The dipole moment μ_z of HSiBr from energy bounds alone

HSiBr lies in the yz plane, with z pointing from Si to Br and H on the +y side. It has Si–H = 1.54 Å, Si–Br = 2.27 Å and ∠HSiBr = 95°. Ĥ is the Coulomb Hamiltonian of 12 electrons (38 more are frozen) in 9 orbitals: 15a′² 16a′² 17a′² 6a″² 18a′² 19a′² of Hartree–Fock (RHF) in cc-pVDZ, and the 3 virtual combinations closest to the STO-3G space. Its rounded integrals define a finite-basis problem, not the continuum one. Energies are in mEh, with totals counted from E(RHF) = −2861.893 Eh. The Fock levels are 15a′ −1011 (91% on Br), 16a′ −664 (57% on Si), 17a′ −486 (52% on Br), 6a″ −430, 18a′ −430, 19a′ −346 (60% on Si), 7a″ 102 (94% on Si), 20a′ 251 (74% on Si) and 21a′ 419 (59% on Si). Percentages are uncertified weights of orbitals on atoms and, below, of vectors in excitations i → a of the RHF determinant (only the largest are listed).

ψ is the lowest of 1316 ¹A′ states (in Cs), and A is the dipole moment μ_z, Σqz over all charges q, about the centre of nuclear charge (in D). Operators are projected on these states. Enclose ⟨A⟩ in ψ from the concavity of the lowest energy of Ĥ + λA, using a sharp floor under the second level and these trial states, found anew at each λ in fixed orbitals: configuration interaction truncated by excitation rank. Bounds are rounded outwards. Widths are taken from the printed bounds; other table entries, intermediate steps and diagnostics use unrounded values.

As exceptions, the worked example's bounds on ⟨A⟩, its δ, each λ* and ratios quoted in the text come from the printed numbers. The Ritz bound U is rounded up, and Temple's L down.

Shell by shell, RHF gives −15.753 (frozen electrons) − 2×2.263 (15a′) + 2×5.301 (16a′) + 2×1.631 (17a′) − 2×2.511 (6a″) − 2×1.025 (18a′) + 2×5.941 (19a′) ≈ −1.61. A's spectrum lies between A₋ = −16.4 and A₊ = 61.4. With ψ as a trial state, the lowest ¹A′ level of Ĥ + λ(A + 1.6) obeys E₀(λ) ≤ E₀(0) + λ(⟨A⟩ + 1.6). So ⟨A⟩ is enclosed by a Ritz bound U ≥ E₀(0) and Temple's L = E − σ²/(β − E) ≤ E₀(±λ), where E and σ are a trial state's mean energy and spread. β is the second level (at λ = 0, 83% 6a″ → 7a″) rounded down, and is proved by an untimed Cholesky factorization after lifting the lowest state. λ is in mEh per D.

CISDT (396 functions) has U = −39.32. At λ = 10, L = −46.175 − 38.865²/(267 + 46.175) ≈ −51.00, so ⟨A⟩ ≥ −1.6 + (−51.00 + 39.32)/10 ≈ −2.8. At λ = −10, L = −51.915 − 43.081²/(171 + 51.915) ≈ −60.25, so ⟨A⟩ ≤ −1.6 + (−39.32 + 60.25)/10 ≈ 0.5.
λ | E | σ | β | L | ⟨A⟩
−50 | −343.79 | 49.9 | −167 | −357.91 | ≤ 4.8
−20 | −86.30 | 43.7 | 99 | −96.62 | ≤ 1.3
−10 | −51.92 | 43.1 | 171 | −60.25 | ≤ 0.5
−5 | −43.05 | 42.4 | 204 | −50.32 | ≤ 0.6
−2 | −40.22 | 41.8 | 223 | −46.86 | ≤ 2.2
0 | −39.33 | 41.4 | 234 | −45.60 | –
2 | −39.21 | 40.9 | 246 | −45.09 | ≥ −4.5
5 | −40.46 | 40.2 | 261 | −45.81 | ≥ −2.9
10 | −46.18 | 38.9 | 267 | −51.00 | ≥ −2.8
20 | −70.39 | 36.6 | 230 | −74.86 | ≥ −3.4
50 | −228.31 | 46.2 | 49 | −236.01 | ≥ −5.6

Summed over excited states, the uncertified curvature −E₀″(0) is χ = 2×1.47²/275 (83% 6a″ → 7a″) + 2×1.97²/327 (78% 19a′ → 20a′) + 2×1.79²/397 (65% 18a′ → 20a′) + 2×5.11²/483 (52% 17a′ → 20a′) + … ≈ 0.194. If the uncertainty δ = U − L(0) = 6.28 and χ stayed constant, ±λ would give a width of 2δ/λ + χλ, which is least, 3.1, at λ* = √(12.56/0.194) ≈ 8.0. Of the actual 3.3, rounding aside, about 60% comes from curvature, 35% from the errors of L and the rest from the error of U.

For each trial space, trying round λ in a range set by λ*, the excitation gap and A's spread, and with the width in units of 0.265, the distance from RHF's −1.607 to the uncertified true −1.342:
trial | dimension | ms each | δ | λ* | best λ tried | lower | upper | width
RHF | 1 | <0.1 | 180 | 43 | 20, −10 | −16 | 26 | 160
CISD | 106 | 0.7 | 10 | 10 | ±10 | −3.5 | 1.1 | 17
CISDT | 396 | 8 | 6.3 | 8.0 | ±10 | −2.8 | 0.5 | 12
CISDTQ | 891 | 76 | 0.18 | 1.4 | ±1 | −1.62 | −1.06 | 2.1
CISDTQ5 | 1216 | 200 | 0.039 | 0.63 | ±0.5 | −1.47 | −1.21 | 0.98

From CISDT to CISDTQ5, δ shrinks 160-fold and the width 13-fold. The RHF value, −1.607, is first excluded by CISDTQ5, and that proves that correlation in this space raises ⟨A⟩ by 0.13 to 0.40 D. ⟨A⟩ is negative, as CISDTQ is the first to prove. Of the uncertified shift, 0.265, changes of occupation (chiefly 16a′ −0.022, 19a′ −0.033, 7a″ +0.041, 20a′ +0.024 and 21a′ +0.024) supply 0.277. The other −0.012 is off-diagonal, A_pq times the density matrix, with its largest terms from 6a″–7a″ (2×2.16×0.0426 ≈ 0.18), 18a′–19a′ (2×3.09×(−0.0120) ≈ −0.074) and 17a′–20a′ (2×2.73×0.0121 ≈ 0.066).

Varying Si–Br, with new orbitals but λ kept near its best value above, CISDTQ5 gives:
Si–Br | RHF value | β − U | δ | λ | lower | upper
2.00 Å | 0.18 | 334 | 0.023 | ±0.5 | 0.26 | 0.44
2.27 Å | −1.61 | 274 | 0.039 | ±0.5 | −1.47 | −1.21
2.70 Å | −4.47 | 205 | 0.075 | ±0.5 | −4.15 | −3.69
3.10 Å | −6.98 | 162 | 0.11 | ±0.5 | −6.35 | −5.66
3.60 Å | −9.86 | 118 | 0.17 | ±0.5 | −8.8 | −7.6

So ⟨A⟩ falls at each step from 2.00 Å to 3.60 Å, and it has opposite signs at 2.00 Å and 2.27 Å.